Ground-state bootstrap of a star of quartic oscillators

On the whole of ℝ⁴, with ħ = 1, H = ½(p_x² + p_y² + p_z² + p_w²) + V and
  V = (x² + y² + z² + w²) + (x⁴ + y⁴ + z⁴ + w⁴) + (xw + xz) + 0.25xy.
Bound the ground energy E₀ on both sides.

Bounds, including derived ones, are rounded outwards (lower ones down, upper ones up). Widths and growth factors come from the printed numbers, and keep two significant digits.

Expanded, V = x⁴ + y⁴ + z⁴ + w⁴ + x² + 0.25xy + xz + xw + y² + z² + w². The ground state is invariant under (x, y, z, w) → (−x, −y, −z, −w) and (z, w) → (w, z). The partial derivatives of V are
  V_x = 4x³ + 2x + 0.25y + z + w
  V_y = 4y³ + 0.25x + 2y
  V_z = 4z³ + x + 2z
  V_w = 4w³ + x + 2w
Stationarity, ⟨[H, O]⟩ = 0, gives
  O = xp_x: ⟨p_x²⟩ = 4⟨x⁴⟩ + 2⟨x²⟩ + 0.25⟨xy⟩ + ⟨xz⟩ + ⟨xw⟩
  O = yp_y: ⟨p_y²⟩ = 4⟨y⁴⟩ + 0.25⟨xy⟩ + 2⟨y²⟩
  O = zp_z: ⟨p_z²⟩ = 4⟨z⁴⟩ + ⟨xz⟩ + 2⟨z²⟩
  O = xp_y − yp_x: −4⟨x³y⟩ + 4⟨xy³⟩ + 0.25⟨x²⟩ − 0.25⟨y²⟩ − ⟨yz⟩ − ⟨yw⟩ = 0
  O = xp_z − zp_x: −4⟨x³z⟩ + 4⟨xz³⟩ + ⟨x²⟩ − 0.25⟨yz⟩ − ⟨z²⟩ − ⟨zw⟩ = 0
  O = xp_w − wp_x: −4⟨x³w⟩ + 4⟨xw³⟩ + ⟨x²⟩ − 0.25⟨yw⟩ − ⟨zw⟩ − ⟨w²⟩ = 0
So E₀ = ⟨ε⟩, with ε = 3x⁴ + 3y⁴ + 3z⁴ + 3w⁴ + 2x² + 0.5xy + 2xz + 2xw + 2y² + 2z² + 2w².

Every state has ⟨O†O⟩ ≥ 0, and the ground state also has ⟨O†[H, O]⟩ ≥ 0, as O cannot lower its energy. For O = ∂_x + W, with a polynomial W, these are ⟨P⟩ ≥ 0 and ⟨N⟩ ≥ 0, where
  P = xV_x + W² − W_x, N = ½V_xx − 2WV_x + 0.5|∇W|², and likewise in the other variables.

From below:
  O = ∂_x + 1.7x + 0.1y + 0.3z + 0.3w: P₁ = 4x⁴ + 4.89x² + 0.59xy + 2.02xz + 2.02xw + 0.01y² + 0.06yz + 0.06yw + 0.09z² + 0.18zw + 0.09w² − 1.7
  O = ∂_y + 0.1x + 1.8y: P₂ = 4y⁴ + 0.01x² + 0.61xy + 5.24y² − 1.8
  O = ∂_z + 0.3x + 1.8z: P₃ = 4z⁴ + 0.09x² + 2.08xz + 5.24z² − 1.8
  O = ∂_w + 0.3x + 1.8w: P₄ = 4w⁴ + 0.09x² + 2.08xw + 5.24w² − 1.8
  ε − 0.5P₁ − 0.5P₂ − 0.5P₃ − 0.5P₄ = x⁴ + y⁴ + z⁴ + w⁴ − 0.54x² − 0.1xy − 0.05xz − 0.05xw − 0.625y² − 0.03yz − 0.03yw − 0.665z² − 0.09zw − 0.665w² + 3.55
This is 3.02 plus a sum of squares, whose exact Gram matrix has size 11.
Hence E₀ ≥ 3.02.

From above:
  O = ∂_x + 2.7x − 0.1z − 0.1w: N₅ = −21.6x⁴ + 0.8x³z + 0.8x³w − 4.8x² − 1.35xy − 5xz − 5xw + 0.05yz + 0.05yw + 0.2z² + 0.4zw + 0.2w² + 4.655
  O = ∂_y + 2.5y: N₆ = −20y⁴ − 1.25xy − 4y² + 4.125
  O = ∂_z − 0.1x + 2.6z: N₇ = 0.8xz³ − 20.8z⁴ + 0.2x² − 4.8xz − 4.4z² + 4.385
  O = ∂_w − 0.1x + 2.6w: N₈ = 0.8xw³ − 20.8w⁴ + 0.2x² − 4.8xw − 4.4w² + 4.385
  −ε − 0.21N₅ − 0.22N₆ − 0.22N₇ − 0.22N₈ = 1.536x⁴ − 0.168x³z − 0.168x³w − 0.176xz³ − 0.176xw³ + 1.4y⁴ + 1.576z⁴ + 1.576w⁴ − 1.08x² + 0.0585xy + 0.106xz + 0.106xw − 1.12y² − 0.0105yz − 0.0105yw − 1.074z² − 0.084zw − 1.074w² − 3.81445
This is −4.7 plus a sum of squares, whose exact Gram matrix has size 11.
Hence E₀ ≤ 4.7.

Give weight 1 to x, y, z and w and weight 2 to each momentum. Both conditions, for all O up to a total weight, and stationarity, for products of two such O, form a semidefinite program in the moments. Its least and greatest ⟨H⟩ bound E₀, and its duals are checked exactly. The width between the bounds is relative to the zero-point energy, E₀ − min V ≈ 3.68.

constraints | free moments | lower | upper | width | seconds
⟨V⟩ with position moments only | 29 | −0.0001 | none | — | 0.04
weight 2, without ⟨O†[H, O]⟩ ≥ 0 | 26 | 3.16 | none | — | 0.05
weight 2 (19 operators) | 26 | 3.16 | 4.55 | 0.38 | 0.09
weight 3 (55 operators) | 88 | 3.6752 | 3.718 | 0.012 | 0.9
weight 4 (140 operators) | 228 | 3.6779905 | 3.67839 | 1.1×10⁻⁴ | 16

Trial states give E₀ ≤ 3.706 (Hartree product) and E₀ ≤ 3.6780002 (15 oscillator states a variable). The bootstrap's upper bound passes the first at weight 4.

With constraints left out at weight 3, each bound's distance from the opposite end of the best interval, [3.6779905, 3.6780002], grows by the factor in brackets:

restriction | lower | upper
no O above weight 2 mixes three variables | 3.6752 (×1.0) | 3.718 (×1.0)
⟨O†O⟩ only without momenta | 1.88 (×640) | 4.48 (×20)
⟨O†[H, O]⟩ ≥ 0 only to weight 2, stationarity kept | 3.16 (×180) | 4.55 (×22)
no O of weight 3 acts on y | 3.55 (×46) | 3.92 (×6.0)
no O of weight 3 acts on z or w | 3.42 (×92) | 4.12 (×11)

The same constraints bound other means. The further columns are uncertified.

mean of | certified at weight 3 | a loose optimum at weight 2, without ⟨O†[H, O]⟩ ≥ 0 | Hartree product state
x² | [0.2356, 0.2429] | 0.30 | 0.23
y² | [0.2295, 0.2349] | 0.28 | 0.23
z² | [0.2324, 0.2386] | 0.29 | 0.23
xy | [−0.0092, −0.0042] | −0.013 | 0 within 10⁻⁴
zw | [0.0018, 0.0070] | 0.012 | 0 within 10⁻⁴
yw | [−0.0009, 0.0031] | 0.0031 | 0 within 10⁻⁴
x⁴ | [0.1607, 0.1676] | 0.092 | 0.15
p_x² | [1.073, 1.090] | 0.87 | 1.08

The covariance of x and y is in [−0.0092, −0.0042], so they are anticorrelated. O = x − 0.17y − 0.65z − 0.65w − 0.09x³ + 0.01x²y has zero mean, ⟨O[H, O]⟩ ≤ 0.879 and ⟨O²⟩ ≥ 0.4759, so E₁ − E₀ ≤ 1.848 (diagonalization gives 1.777). The variance of y is at least 0.229, so the dipole sum rule makes its polarizability at least 4 × 0.229² ≥ 0.209.